Second-order bounds on the quadrupole moment Θ_zz of HgCl₂

HgCl₂ is linear, in the order Cl–Hg–Cl along z. It has Cl–Hg = 2.31 Å. Ĥ is the Coulomb Hamiltonian of 12 electrons (42 more are frozen) in 9 orbitals: 7σg² 6σu² 3πu⁴ 3πg⁴ of Hartree–Fock (RHF) in def2-TZVP (whose core potential replaces a further 60 electrons, not counted in the labels), and the span of their 3 most occupied MP2 natural virtuals. Its rounded integrals define a finite-basis problem, not the continuum one. Energies are in Eh, with totals counted from E(RHF) = −1071.621 Eh. The Fock levels are 7σg −0.511, 6σu −0.479, 3πu −0.468, 3πg −0.446, 8σg 0.207 and 4πu 0.461. Percentages are uncertified weights of vectors in excitations i → a of the RHF determinant (only the largest are listed).

ψ is the lowest of 362 ¹Ag states (in D₂h), and A is the quadrupole moment Θ_zz, ½Σq(3z² − r²) over all charges q, about the centre of nuclear charge (in ea₀²). Operators are projected on these states. Enclose ⟨A⟩ in ψ with a width quadratic in the error of the trial states φ: configuration interaction truncated by excitation rank. A sharp floor under the second level may be used. Bounds are rounded outwards. Widths are taken from the printed bounds; other table entries, intermediate steps and diagnostics use unrounded values.

As exceptions, shares of the width and ratios quoted in the text come from the printed numbers. The bound s on the sine of φ's angle to ψ is rounded up.

The one-electron matrix of A has the rounded eigenvalues −23.29 (×2), −21.49, −19.3, −17.39 (×2), −8.06 (×2), −2.6, and the nuclei and frozen electrons add 185.92. Filling the unrounded ones from either end with 6 pairs gives A₋ = −58.4 ≤ A ≤ A₊ = 40.4. The second ¹Ag level (89% 7σg → 8σg), rounded down, is β = 0.465. A verified Cholesky factorization of Ĥ − β plus a rank-one term proves that only ψ lies below it (this step needs the whole matrix, and is not timed below). Let E and a be the means in φ, r = (Ĥ − E)φ, σ = ‖r‖ and f = (A − a)φ. By Temple and Eckart, the sine of φ's angle to ψ is at most s = σ/√(σ² + (β − E)²).

For x ⊥ φ, subtracting [Ĥ, |x⟩⟨φ| − |φ⟩⟨x|] from A leaves ⟨A⟩ unchanged since ψ is an eigenstate (the hypervirial theorem). In φ, the mean becomes a′ = a − 2⟨r, x⟩ and the spread ρ = ‖f − Kx‖, where K is Ĥ − E projected off φ. Splitting ψ along and across φ then puts ⟨A⟩ between a′ ∓ 2sρ + s²(A∓ − a′ ∓ 2σ‖x‖), and solving Kx ≈ f removes the term linear in s.

CISDT has E = −0.0264 and σ = 0.02712, so s = 0.02712/√(0.02712² + 0.4914²) ≈ 0.0552. It has a = −10.475, ‖f‖ = 17.99 and ⟨r, f⟩ = −0.00121. On f, K has mean 0.72798 and root mean square 0.74842, so the best multiple is x = (0.72798/0.74842²) f = 1.30 f, with ρ = 17.99×√(1 − (0.72798/0.74842)²) ≈ 4.2. With x minimizing ρ among m vectors f, Kf, …:
m | ms | ρ | ‖x‖ | a′ | 2sρ | lower | upper
0 | – | 18.0 | 0 | −10.475 | 1.98 | −12.7 | −8.3
1 | 0.5 | 4.17 | 23.4 | −10.472 | 0.460 | −11.1 | −9.8
2 | 1 | 2.41 | 25.0 | −10.458 | 0.266 | −10.88 | −10.03
4 | 3 | 1.02 | 26.2 | −10.461 | 0.112 | −10.73 | −10.18
8 | 4 | 0.0300 | 26.6 | −10.461 | 0.00331 | −10.62 | −10.29
16 | 6 | 3.62×10⁻⁵ | 26.6 | −10.461 | 3.99×10⁻⁶ | −10.62 | −10.30

At m = 8 the bounds are −10.461 − 0.00331 − 0.00304×(47.94 + 1.4) and −10.461 + 0.00331 + 0.00304×(50.86 + 1.4). The two terms in ρ are then 2.0% of the width, against 90% at m = 0. The last x is 61% 7σg → 8σg and 35% 3πu → 4πu, and its largest contributions to a′ − a are 0.0071 (6σu² 3πg² → 8σg² 4πu²), −0.0042 (7σg² 3πu² → 8σg² 4πu²) and 0.0028 (6σu² 3πu² → 8σg² 4πu²).

Diagonalization gives −10.46070, from which these errors are counted. Each row uses the first m within 15% of its best width, and the last column divides its width by 0.665, the distance from RHF's −11.126 to the uncertified true −10.461 (A₋ or A₊ marks a bound no better than that):
φ | dimension | σ | s | error of a | of the last a′ | width at m = 0 | m used | lower | upper | relative width
RHF | 1 | 0.199 | 0.395 | −0.67 | 0.044 | 48 | 4 | −21 | 1 | 33
CISD | 34 | 0.0443 | 0.0900 | 0.035 | −0.0017 | 7.4 | 8 | −10.88 | −10.02 | 1.3
CISDT | 108 | 0.0271 | 0.0552 | −0.014 | −0.00059 | 4.4 | 8 | −10.62 | −10.29 | 0.50
CISDTQ | 249 | 0.00527 | 0.0108 | −4.6×10⁻⁵ | −1.7×10⁻⁵ | 0.79 | 8 | −10.467 | −10.454 | 0.020
CISDTQ5 | 330 | 0.00118 | 0.00240 | −1.2×10⁻⁵ | −9.8×10⁻⁷ | 0.18 | 16 | −10.46098 | −10.46040 | 0.00087

From CISD to CISDTQ5, s falls 38-fold, the plain width 41-fold and the corrected one 1500-fold. The RHF value, −11.126405, is first excluded by CISD, and CISDTQ5 proves that correlation in this space raises ⟨A⟩ by 0.66542 to 0.66601 ea₀². ⟨A⟩ is negative, as CISD is the first to prove. Of the uncertified shift, 0.665, changes of occupation (chiefly 6σu −0.013, 3πu −0.008, 3πg −0.009, 8σg +0.019 and 4πu +0.019) supply 0.097. The other 0.568 is off-diagonal, A_pq times the density matrix, with its largest terms from 3πu–4πu (4×7.49×0.0121 ≈ 0.36) and 7σg–8σg (2×9.30×0.0111 ≈ 0.21).